Which solvable potential comes closest to a sum of two powers in two dimensions?

In the continuum in two dimensions, H = −∇² + V(r) (ħ = 1, mass ½), with V(r) = r + √r. With n radial nodes, bound the levels (n = 0, m = 0), (n = 1, m = 0), (n = 0, |m| = 2) and (n = 2, m = 0) by pointwise comparison with solvable potentials. Errors, in brackets, are relative to the kinetic energy.

Bounds are rounded outwards (lower ones down, upper ones up). Errors and the gap come from the printed numbers.

Let U be V plus the centrifugal term. If U − W ≥ c everywhere, min–max puts each level above c plus W's level, and U − W ≤ c puts it below. Each c is proved in interval arithmetic, for rounded parameters. Only some of the forms tried are listed. On each side the last is the best, leaving aside any that barely improves on a simpler one. Errors are measured from the middle of the node count's interval.

For n = 0, m = 0, U = r + √r − 0.25/r², and a validated node count gives 2.7353 < E < 2.7354, with a kinetic energy near 0.751.
- The Pöschl–Teller form, W = α²s(s − 1)/sinh²(αr) − α²b(b + 1) sech²(αr), has the level −α²(b − s − 2n)² if b > s + 2n. With α = 1, s = 0.5 and b = 1.39: W = −0.25/sinh²(r) − 3.3221 sech²(r) and U − W ≥ 3.2341, tightest at r ≈ 0 and 1.3. Adding −(1·0.89)² ≈ −0.7921 gives E ≥ 2.442 (39%).
- The oscillator form, W = s(s − 1)/r² + b²r², has the level b(4n + 2s + 1). With s = 0.5 and b = 0.816: W = −0.25/r² + 0.665856r² and U − W ≤ 1.3432, tightest at r ≈ 1.1. Adding 0.816·2 ≈ 1.6320 gives E ≤ 2.976 (32%).
- From above, the search found no gain from moving s away from 0.5 in the oscillator form.
The gap is 71%. This is how far the two best curves lie from U:
r | 0.15 | 0.44 | 0.93 | 1.6 | 2.4
probability inside r | 2% | 15% | 50% | 85% | 98%
Pöschl–Teller, below | 0.469 | 0.543 | 0.138 | 0.078 | 0.788
oscillator, above | 0.821 | 0.369 | 0.025 | 0.183 | 1.229

For n = 1, m = 0, U = r + √r − 0.25/r², and a validated node count gives 5.138 < E < 5.139, with a kinetic energy near 1.47.
- Pöschl–Teller, with α = 0.48, s = 0.5 and b = 4.57: W = −0.0576/sinh²(0.48r) − 5.86480896 sech²(0.48r) and U − W ≥ 5.845, tightest at r ≈ 0 and 2.6. Adding −(0.48·2.07)² ≈ −0.987 gives E ≥ 4.85 (20%).
- Oscillator, with s = 0.5 and b = 0.53: W = −0.25/r² + 0.2809r² and U − W ≤ 2.332, tightest at r ≈ 2.4. Adding 0.53·6 ≈ 3.180 gives E ≤ 5.52 (26%).

For n = 0, |m| = 2, U = r + √r + 3.75/r², and a validated node count gives 5.3550 < E < 5.3551, with a kinetic energy near 1.53.
- The Coulomb form, W = s(s − 1)/r² − b/r, has the level −b²/(2n + 2s)². With s = 2.5 and b = 5.96: W = 3.75/r² − 5.96/r and U − W ≥ 6.387, tightest at r ≈ 2.1. Adding −(5.96/5)² ≈ −1.421 gives E ≥ 4.96 (26%).
- Pöschl–Teller, with α = 0.25, s = 2.34 and b = 9.74: W = 0.195975/sinh²(0.25r) − 6.537975 sech²(0.25r) and U − W ≥ 8.7586, tightest at r ≈ 1.4 and 3.0. Adding −(0.25·7.4)² ≈ −3.4225 gives E ≥ 5.336 (1.2%).
- Oscillator, with s = 2.5 and b = 0.527: W = 3.75/r² + 0.277729r² and U − W ≤ 2.35, tightest at r ≈ 2.4. Adding 0.527·6 ≈ 3.162 gives E ≤ 5.52 (11%).
- The trigonometric Rosen–Morse form, W = s(s − 1)α²/sin²(αr) − bα cot(αr), has the level −b²/(2n + 2s)² + α²(n + s)² inside a wall at π/α. With α = 0.44, s = 3.21 and b = 6.49: W = 1.37341776/sin²(0.44r) − 2.8556 cot(0.44r) and U − W ≤ 4.4175, tightest at r ≈ 1.5 and 3.0. Adding 1.4124² − (6.49/6.42)² ≈ 0.9729 gives E ≤ 5.391 (2.3%).

For n = 2, m = 0, U = r + √r − 0.25/r², and a validated node count gives 6.919 < E < 6.920, with a kinetic energy near 2.02.
- Pöschl–Teller, with α = 0.33, s = 0.5 and b = 8.07: W = −0.027225/sinh²(0.33r) − 7.97092461 sech²(0.33r) and U − W ≥ 7.961, tightest at r ≈ 0 and 3.8. Adding −(0.33·3.57)² ≈ −1.388 gives E ≥ 6.57 (17%).
- Trigonometric Rosen–Morse, with α = 0.46, s = 1.6 and b = 4.48: W = 0.203136/sin²(0.46r) − 2.0608 cot(0.46r) and U − W ≤ 5.231, tightest at r ≈ 0.61 and 4.4. Adding 1.656² − (4.48/7.2)² ≈ 2.355 gives E ≤ 7.59 (33%).
- Oscillator, with s = 0.5 and b = 0.435: W = −0.25/r² + 0.189225r² and U − W ≤ 3.057, tightest at r ≈ 3.4. Adding 0.435·10 ≈ 4.350 gives E ≤ 7.41 (24%).

By these comparisons, the step from (n = 1, m = 0) up to (n = 0, |m| = 2) is between −0.19 and 0.55, which leaves their order open.